Bounds on an excitation energy: 6 electrons in 6 orbitals of triplet meta-benzyne

Triplet meta-benzyne (C₆H₄, SMILES [c]1c[c]ccc1, with its heavy atoms numbered from the left). Bond lengths in Å: C1–C2, C1–C6 1.37; C5–C6 1.39. We keep 6 electrons in 6 localized ROHF/6-31G orbitals of the triplet, and freeze the other 34. Filled in the mean field: 1 = σ(C1–C2), 2 = π(C1–C6–C5). Half filled: 3 = sp(C1), 4 = sp(C3). Empty: 5 = π*(C2–C1–C6), 6 = σ*(C1–C2).
H = Σ h_pq E_pq + ½ Σ (pq|rs) (E_pq E_rs − δ_qr E_ps), where E_pq = a†_p↑ a_q↑ + a†_p↓ a_q↓. It is defined by these rounded integrals, in millihartree, with h_pq = h_qp and (pq|rs) = (qp|rs) = (rs|pq). Any others are small, and are set to zero.
h11 = −2907, h22 = −1898, h33 = −2167, h44 = −1550, h55 = −1872, h66 = −1658, h13 = 24, h14 = −71, h16 = −133, h25 = 197, h34 = −30, h36 = −20, h46 = −99
(11|11) = 733, (11|22) = 298, (11|33) = 469, (11|44) = 260, (11|55) = 456, (11|66) = 668, (22|22) = 396, (22|33) = 316, (22|44) = 200, (22|55) = 350, (22|66) = 300, (33|33) = 604, (33|44) = 193, (33|55) = 434, (33|66) = 471, (44|44) = 604, (44|55) = 223, (44|66) = 268, (55|55) = 445, (55|66) = 463, (66|66) = 663
(12|12) = 9, (13|13) = 39, (14|14) = 11, (15|15) = 24, (16|16) = 143, (23|23) = 9, (25|25) = 69, (26|26) = 6, (35|35) = 29, (36|36) = 33, (46|46) = 10, (56|56) = 32
(11|13) = −30, (11|14) = 51, (11|16) = 5, (11|25) = −81, (11|36) = 35, (11|46) = 31, (22|13) = −7, (22|14) = 11, (22|16) = 40, (22|25) = 36, (22|36) = −17, (22|46) = 12, (33|13) = 42, (33|14) = 35, (33|16) = 94, (33|25) = −79, (33|36) = −6, (33|46) = 32, (44|13) = −20, (44|14) = −36, (44|16) = −28, (44|25) = −10, (44|36) = 11, (44|46) = −37, (55|14) = 26, (55|16) = 47, (55|25) = −42, (55|46) = 23, (66|13) = −29, (66|14) = 42, (66|25) = −79, (66|36) = 24, (66|46) = 28
(12|15) = −11, (12|26) = 6, (12|35) = −8, (12|56) = −14, (13|16) = 26, (13|25) = −8, (13|34) = 4, (13|36) = 15, (14|16) = 14, (14|25) = −10, (14|46) = 7, (15|23) = −6, (15|26) = −10, (15|35) = 13, (15|56) = 15, (16|25) = −25, (16|36) = −24, (16|46) = 19, (23|35) = −14, (23|56) = −4, (25|36) = −4, (25|46) = −8, (26|35) = −4, (26|56) = −11, (34|36) = 4, (35|56) = 12, (45|56) = 5

How far is the second triplet level of one symmetry above the first, and what is that state made of? Answer with proved bounds. The answer is for this Hamiltonian, not the real molecule. The exact low levels and their states were computed first, by diagonalization. No proof relies on them, but they were used to pose the problem, and help to choose the symmetry, where to start, which bounds to try or keep and when to stop. A ket such as |2uudu0⟩ is the normalized, spin-adapted configuration with those occupations n1, n2, …, where u and d are single electrons that raise and lower the running spin by ½ (Condon–Shortley phases, creators in orbital order). Numbers are shown rounded, so 0.00 need not be exactly zero, and bounds are rounded outwards. Any number whose inputs aren't all shown comes from unrounded values, and a list of the lowest or largest may stop within a tie.

Setting up
Every term of H conserves the parity of n2 + n5. E₁ ≤ E₂ ≤ … are the levels of H on the 93 triplet configurations of 6 electrons with n2 + n5 even.
Measure energies from ⟨22uu00|H|22uu00⟩ = −8400. The mean field of |22uu00⟩, F_pq = h_pq + Σ_r n_r [(pq|rr) − ½(pr|rq)], has F11 = −883, F22 = −403.5, F33 = −150, F44 = −146, F55 = 289.5, F66 = 846.5, F13 = −19, F14 = 17, F34 = −30 and F46 = −15.5, with the rest at most 2 in size.
The lowest diagonal energies:
  |22uu00⟩ at 0
  ⟨2uudu0|H|2uudu0⟩ = F55 − F22 − (22|55) − ½(23|23) + (1/6)(25|25) − ⅓(35|35) = 289.5 + 403.5 − 350 − ½·9 + (1/6)·69 − ⅓·29 = 340.3 (π → π*)
  ⟨2uduu0|H|2uduu0⟩ = F55 − F22 − (22|55) + 1.5(23|23) + ½(25|25) = 289.5 + 403.5 − 350 + 1.5·9 + ½·69 = 391
  |2uuud0⟩ at 455

A lower bound on E₄
Bounds on E₃, E₄, E₅ and E₆ were sought with four model spaces from a greedy search, and the one below was picked for a wide gap, favouring fewer states to follow. Gershgorin's theorem, with positive weights w, comes from a square (w_g c_f ± w_f c_g)² in the amplitudes of each two coupled configurations. Outside a chosen model space, it puts H above the diagonal matrix G_f = H_ff − R_f/w_f, with R_f = Σ |H_fg| w_g over the others outside. If the model space has m configurations, then by min-max level m + 1 is at least the lowest row G_f.
Take |22uu00⟩, |2uudu0⟩ and |2uduu0⟩ as the model space. Equal weights give:
  |2uuud0⟩: 454.7 − (143 to |0uuud2⟩ + 82 to |20uu20⟩ + 30 to |u0uu2d⟩ + 399.3 to 36 others) = −200
  |u22u00⟩: 580 − (79 to |022u0u⟩ + 69 to |u02u20⟩ + 46.7 to |u2du0u⟩ + 280.5 to 24 others) = 105
  |2u02u0⟩: 673 − (143 to |0u02u2⟩ + 120 to |uu02ud⟩ + 93 to |ud02uu⟩ + 513 to 20 others) = −196
The other 87 rows are at least 81. So E₄ ≥ −200. No weights can lift every row above a configuration's second-order energy, the lowest root of t = H_ff − Σ H_fg²/(H_gg − t), since each neighbour g needs w_g ≥ |H_fg| w_f/(H_gg − t). The lowest root, for |2uuud0⟩, is t = 455 − 82²/(965 − t) − 143²/(2923 − t) − 20²/(1186.5 − t) − … = 428. The true limit for weights is 419 (computed), the lowest level outside the model space if every coupling is made negative. To reach a target t, start at w = 1 and keep raising each weight to the first whole number above R_f/(H_ff − t).
Take the target t = 410, which bisection finds to be the highest multiple of 5 that weights of up to 99 reach. 12 rows fall short, the worst needing 654/45 = 15 for |2uuud0⟩, 475/170 = 2.8 for |u22u00⟩ and 869/263 = 3.3 for |2u02u0⟩. The weights settle at 96 for |2uuud0⟩; 17 for |20uu20⟩; 12 for |u22u00⟩ and |u2u200⟩; 9 for |2u02u0⟩; 2 to 7 for 58 more; 1 elsewhere. For example:
  |2uuud0⟩: 455 − (82·17 to |20uu20⟩ + 143·7 to |0uuud2⟩ + 1888 to 37 others)/96 = 410
  |20uu20⟩: 965 − (82·96 to |2uuud0⟩ + 143·2 to |00uu22⟩ + 1220 to 34 others)/17 = 413
So E₄ ≥ 410.

Trial states for E₁ and E₂
The eigenvalues θ₁ ≤ θ₂ ≤ … of H in a trial space of selected configurations (Ritz values) bound the levels from above. Their unit vectors φ_k, with the largest coefficient positive, have residuals r_k = (H − θ_k)φ_k outside that space. Select |22uu00⟩, |2uudu0⟩ and |2uduu0⟩, and follow three states. Their matrix's lower triangle:
  |22uu00⟩: 0
  |2uudu0⟩: −2.9, 340.3
  |2uduu0⟩: 15, 11.5, 391
Then θ = (−0.6, 337.9, 394.0) and |r|² = (31100, 29100, 32400). Here φ₁ = 1.00|22uu00⟩ − 0.04|2uduu0⟩ + 0.01|2uudu0⟩; φ₂ = 0.98|2uudu0⟩ − 0.21|2uduu0⟩ − 0.02|22uu00⟩; φ₃ = 0.98|2uduu0⟩ + 0.21|2uudu0⟩ + 0.04|22uu00⟩. Lehmann's bound is Temple's for m states at once. If level m + 1 is at least β > θ_m, then levels 1 to m are at least the eigenvalues, in order, of the matrix L_kl = θ_k δ_kl − r_k·r_l/√((β − θ_k)(β − θ_l)). With β = 410, L11 = −0.59 − 31100/411 = −76, L22 = 337.93 − 29100/72.1 = −66, L33 = 394.0 − 32410/16.0 = −1632, L12 = 1470/√(411·72.1) = 8.5, L13 = 6180/√(411·16.0) = 76 and L23 = −1990/√(72.1·16.0) = −59. Its eigenvalues give E₁ ≥ −1640, E₂ ≥ −76 and E₃ ≥ −61. From here, aim for a window of at most 10 on E₂ − E₁.
Large residuals:
  |2uuud0⟩: H_ff = 455, r₁ = −8.9, r₂ = 39, r₃ = 0.977·32.7 + 0.21·46 − 0.035·8.1 = 41
  |20uu20⟩: H_ff = 965, r₁ = 71, r₂ = −15, r₃ = −0.977·70 − 0.21·29 + 0.035·69 = −72
  |ud0uu2⟩: H_ff = 2471, r₁ = −0.92, r₂ = −5.0, r₃ = 0.977·24 = 23
  |02uu02⟩: H_ff = 2469, r₁ = 0.999·143 = 143, r₂ = −2.5, r₃ = 5.1
  |0uudu2⟩: H_ff = 2808, r₁ = 1.4, r₂ = 0.978·143 = 140, r₃ = 30
  |0uduu2⟩: H_ff = 2859, r₁ = −5.5, r₂ = −30, r₃ = 0.977·143 = 140
This step's goal is to bring the window on E₁ below 4.6. Steps of up to six configurations were tried, but the best of each size falls short of that, so settle for a smaller one. Add all but |2uuud0⟩ and |ud0uu2⟩, the best four of these for the windows on E₁ and E₂. Then θ = (−14.1, 329.3, 377.2) and |r|² = (5820, 8880, 6710). With β = 410, L11 = −14.1 − 5820/424 = −27.8, L22 = 329.3 − 8880/80.7 = 219, L33 = 377.2 − 6707/32.8 = 172.7, L12 = 228/√(424·80.7) = 1.2, L13 = 959/√(424·32.8) = 8.1 and L23 = −406/√(80.7·32.8) = −7.9. Its eigenvalues give E₁ ≥ −28.2, E₂ ≥ 171 and E₃ ≥ 220. Choosing by |r₃| gives θ = (−6.0, 316.7, 369.2), |r|² = (25700, 8790, 7130), E₁ ≥ −67.9, E₂ ≥ 193.9.
The largest |r| are 40 on |2u20u0⟩, 40 on |2u02u0⟩ and 38 on |2uuud0⟩. Totals above each cut:
  above 20: 15 configurations, gain 2.3, 19, 13, share 71%, 70%, 52%
  above 10: 36 configurations, gain 3.4, 21, 15, share 95%, 96%, 89%
  above 5: 49 configurations, gain 3.5, 21, 16, share 99.2%, 99.3%, 98%
  above 1: 64 configurations, gain 3.6, 21, 16, share 99.98%, 99.997%, 99.99%
Here the gains are second-order estimates, and the shares are parts of |r|², for each state in turn. This step's goal is to bring the window on E₂ below 4.6. Of the cuts on |r| that were tried (30, 20, 10 and 5), take the highest that meets the goal. Add all above 10, and then any whose new residuals are above it, which takes the trial space from seven to 54 configurations. Then θ = (−17.54, 306.81, 362.01) and |r|² = (238, 393, 576). With β = 410, L11 = −17.54 − 238/428 = −18.10, L22 = 306.813 − 393/103.2 = 303.005, L33 = 362.01 − 576/48.0 = 350.0, L12 = −8.41/√(428·103.2) = −0.040, L13 = 93.6/√(428·48.0) = 0.65 and L23 = −42.2/√(103.2·48.0) = −0.60. Its eigenvalues give E₁ ≥ −18.11, E₂ ≥ 302.99 and E₃ ≥ 350.0.

Result
E₂ lies in [302.99, 306.82] and E₁ lies in [−18.11, −17.54]. So the excitation energy, E₂ − E₁, is between 302.99 + 17.54 = 320.53 and 306.82 + 18.11 = 324.93, or in [8.72, 8.85] eV. Diagonalization gives E₂ − E₁ = 324.3 (computed).

The state of E₂
Here φ₁ = 0.99|22uu00⟩ − 0.07|20uu20⟩ − 0.06|02uu02⟩ − 0.05|2uduu0⟩ + …; φ₂ = 0.94|2uudu0⟩ − 0.30|2uuud0⟩ + 0.11|2u02u0⟩ + 0.07|2u20u0⟩ + …; φ₃ = 0.94|2uduu0⟩ − 0.30|2uuud0⟩ − 0.07|2u02u0⟩ + 0.06|20uu20⟩ + …. As E₁ ≤ −17.54 and E₃ ≥ 350, every other level is at least 43.1 from θ₂. The part of φ₂ on those levels is then at most |r| over that distance, so φ₂ is within arcsin(19.8/43.19) = 0.48 radians of the true state. Angles obey the triangle inequality, so in the true state these configurations have the weights:
  |2uudu0⟩: cos²(arccos 0.939 ± 0.48), in [0.45, 1.00]
  |2uuud0⟩: cos²(arccos 0.302 ± 0.48), in [0.00, 0.51]

A second case: 5 electrons in a doublet, with the same Hamiltonian

How far is the second doublet level of one symmetry above the first, and what is that state made of? Answer with proved bounds. Again the exact levels and states were used to pose the problem, and help to choose the symmetry, where to start, which bounds to try or keep and when to stop.

Setting up
Every term of H conserves the parity of n2 + n5. E₁ ≤ E₂ ≤ … are the levels of H on the 108 doublet configurations of 5 electrons with n2 + n5 even.
Measure energies from ⟨220u00|H|220u00⟩ = 2h11 + 2h22 + h44 + (11|11) + (22|22) + 4(11|22) + 2(11|44) + 2(22|44) − 2(12|12) − (14|14) = −2·2907 − 2·1898 − 1550 + 733 + 396 + 4·298 + 2·260 + 2·200 − 2·9 − 11 = −7948. The mean field of |220u00⟩ has F11 = −1332.5, F22 = −715, F33 = −452, F44 = −339, F55 = −130, F66 = 392, F13 = −40, F14 = −16, F16 = −85.5, F25 = 72, F34 = −30 and F46 = −45.5, with the rest at most 1 in size.
The lowest diagonal energies:
  ⟨22u000|H|22u000⟩ = F33 − F44 + ½(44|44) − (33|44) = −452 + 339 + ½·604 − 193 = −4 (sp(C3) → sp(C1))
  |220u00⟩ at 0
  ⟨2u0du0|H|2u0du0⟩ = F55 − F22 − (22|55) + ½(25|25) = −130 + 715 − 350 + ½·69 = 269.5 (π → π*)
  |202u00⟩ at 280, |2u0ud0⟩ at 338.5

A lower bound on E₃
A short sum of squares and the bootstrap with a penalty were tried first, without success. Bounds on E₃, E₄, E₅ and E₆ were sought with four model spaces from a greedy search, and the one below was picked for a wide gap, favouring fewer states to follow.
Take |220u00⟩ and |22u000⟩ as the model space. Equal weights give:
  |2u0du0⟩: 269.5 − (143 to |0u0du2⟩ + 80.6 to |uu0dud⟩ + 65 to |uu0ddu⟩ + 605 to 39 others) = −624
  |202u00⟩: 280 − (143 to |002u02⟩ + 35.5 to |20uu0d⟩ + 33.9 to |u0du02⟩ + 319 to 22 others) = −251
  |2u0ud0⟩: 338.5 − (143 to |0u0ud2⟩ + 97 to |uu0udd⟩ + 59.8 to |2u0du0⟩ + 646 to 41 others) = −607
The other 103 rows are at least −378. So E₃ ≥ −624. The lowest root, for |2u0du0⟩, is t = 269.5 − 60²/(338.5 − t) − 143²/(2727.5 − t) − 30²/(364 − t) − … = 205. The true limit for weights is 139 (computed).
Take the target t = 110, which bisection finds to be the highest multiple of 10 that weights of up to 40 reach. 15 rows fall short, the worst needing 893/159.5 = 5.6 for |2u0du0⟩, 531/170 = 3.1 for |202u00⟩ and 946/228.5 = 4.1 for |2u0ud0⟩. The weights settle at 37 for |2u0du0⟩; 28 for |2u0ud0⟩; 16 for |2ud0u0⟩; 13 for |u2ud00⟩; 12 for |202u00⟩ and |2uu0d0⟩; 2 to 10 for 66 more; 1 elsewhere. For example:
  |2u0du0⟩: 269.5 − (60·28 to |2u0ud0⟩ + 143·4 to |0u0du2⟩ + 3648 to 40 others)/37 = 110
  |2u0ud0⟩: 338.5 − (59.8·37 to |2u0du0⟩ + 97·5 to |uu0udd⟩ + 3540 to 42 others)/28 = 116
So E₃ ≥ 110.

Trial states for E₁ and E₂
Select |220u00⟩ and |22u000⟩, and follow two states. Their matrix's lower triangle:
  |220u00⟩: 0
  |22u000⟩: −30, −4
Then θ = (−32.1, 28.1) and |r|² = (48800, 49300). Here φ₁ = 0.73|22u000⟩ + 0.68|220u00⟩; φ₂ = 0.73|220u00⟩ − 0.68|22u000⟩. With β = 110, L11 = −32.07 − 48800/142 = −376, L22 = 28.07 − 49290/81.93 = −573.5 and L12 = −12880/√(142·81.93) = −119.4. Its eigenvalues give E₁ ≥ −630 and E₂ ≥ −320. From here, aim for a window of at most 5 on E₂ − E₁.
Large residuals:
  |2u0ud0⟩: H_ff = 338.5, r₁ = −60, r₂ = −0.73·88 = −64
  |2u0du0⟩: H_ff = 269.5, r₁ = −35, r₂ = −0.73·51 = −37
  |20u020⟩: H_ff = 915, r₁ = 0.73·69 = 50, r₂ = −47
  |200u20⟩: H_ff = 749, r₁ = 47, r₂ = 0.73·69 = 50
  |u2du00⟩: H_ff = 489.5, r₁ = −0.68·57 − 0.73·21 = −54, r₂ = −27
  |u20u0d⟩: H_ff = 1275.5, r₁ = 69, r₂ = 0.73·100 = 73
  |u20d0u⟩: H_ff = 1144.5, r₁ = 46, r₂ = 0.73·68 = 50
  |02u002⟩: H_ff = 2448, r₁ = 0.73·143 = 104, r₂ = −98
  |020u02⟩: H_ff = 2459, r₁ = 98, r₂ = 0.73·143 = 104
This step's goal is to bring the window on E₁ below 2.3. Steps of up to six configurations were tried, but the best of each size falls short of that. The step taken has one more, so as not to split a near-tie in the estimates. Add all but |2u0du0⟩ and |u2du00⟩, the best seven of these for the windows on E₁ and E₂. Then θ = (−62.2, 1.5) and |r|² = (12500, 11100). With β = 110, L11 = −62.18 − 12500/172 = −135, L22 = 1.54 − 11100/108 = −101 and L12 = 581/√(172·108) = 4.3. Its eigenvalues give E₁ ≥ −136 and E₂ ≥ −101. Choosing by |r₁| gives θ = (−65.8, 1.9), |r|² = (12400, 12000), E₁ ≥ −141, E₂ ≥ −105.
The largest |r| are 53 on |u2du00⟩, 41 on |u2u00d⟩ and 37 on |u2ud00⟩. Totals above each cut:
  above 20: 13 configurations, gain 13, 9.9, share 73%, 75%
  above 10: 30 configurations, gain 15, 12, share 94%, 94%
  above 5: 45 configurations, gain 15, 12, share 99%, 99%
  above 2: 61 configurations, gain 15, 12, share 99.8%, 99.9%
This step's goal is to bring the window on E₂ below 2.3. Of the cuts on |r| that were tried (50, 30, 20, 10 and 5), take the highest that meets the goal. Add all above 5, and then any whose new residuals are above it, which takes the trial space from nine to 66 configurations. Then θ = (−78.91, −11.73) and |r|² = (192, 179). With β = 110, L11 = −78.913 − 192/189 = −79.929, L22 = −11.73 − 179/122 = −13.20 and L12 = 14.8/√(189·122) = 0.097. Its eigenvalues give E₁ ≥ −79.93 and E₂ ≥ −13.20.

Result
E₂ lies in [−13.2, −11.73] and E₁ lies in [−79.93, −78.91]. So the excitation energy, E₂ − E₁, is between −13.2 + 78.91 = 65.71 and −11.73 + 79.93 = 68.2, or in [1.788, 1.856] eV. Diagonalization gives E₂ − E₁ = 67.19 (computed).

The state of E₂
Here φ₁ = 0.80|220u00⟩ + 0.54|22u000⟩ + 0.16|2u0ud0⟩ + 0.10|u2du00⟩ + …; φ₂ = 0.82|22u000⟩ − 0.52|220u00⟩ − 0.12|2u0ud0⟩ + 0.10|u2ud00⟩ + …. As E₁ ≤ −78.91 and E₃ ≥ 110, every other level is at least 67.1 from θ₂. The part of φ₂ on those levels is then at most |r| over that distance, so φ₂ is within arcsin(13.4/67.18) = 0.21 radians of the true state. Angles obey the triangle inequality, so in the true state these configurations have the weights:
  |22u000⟩: cos²(arccos 0.820 ± 0.21), in [0.46, 0.85]
  |220u00⟩: cos²(arccos 0.524 ± 0.21), in [0.11, 0.48]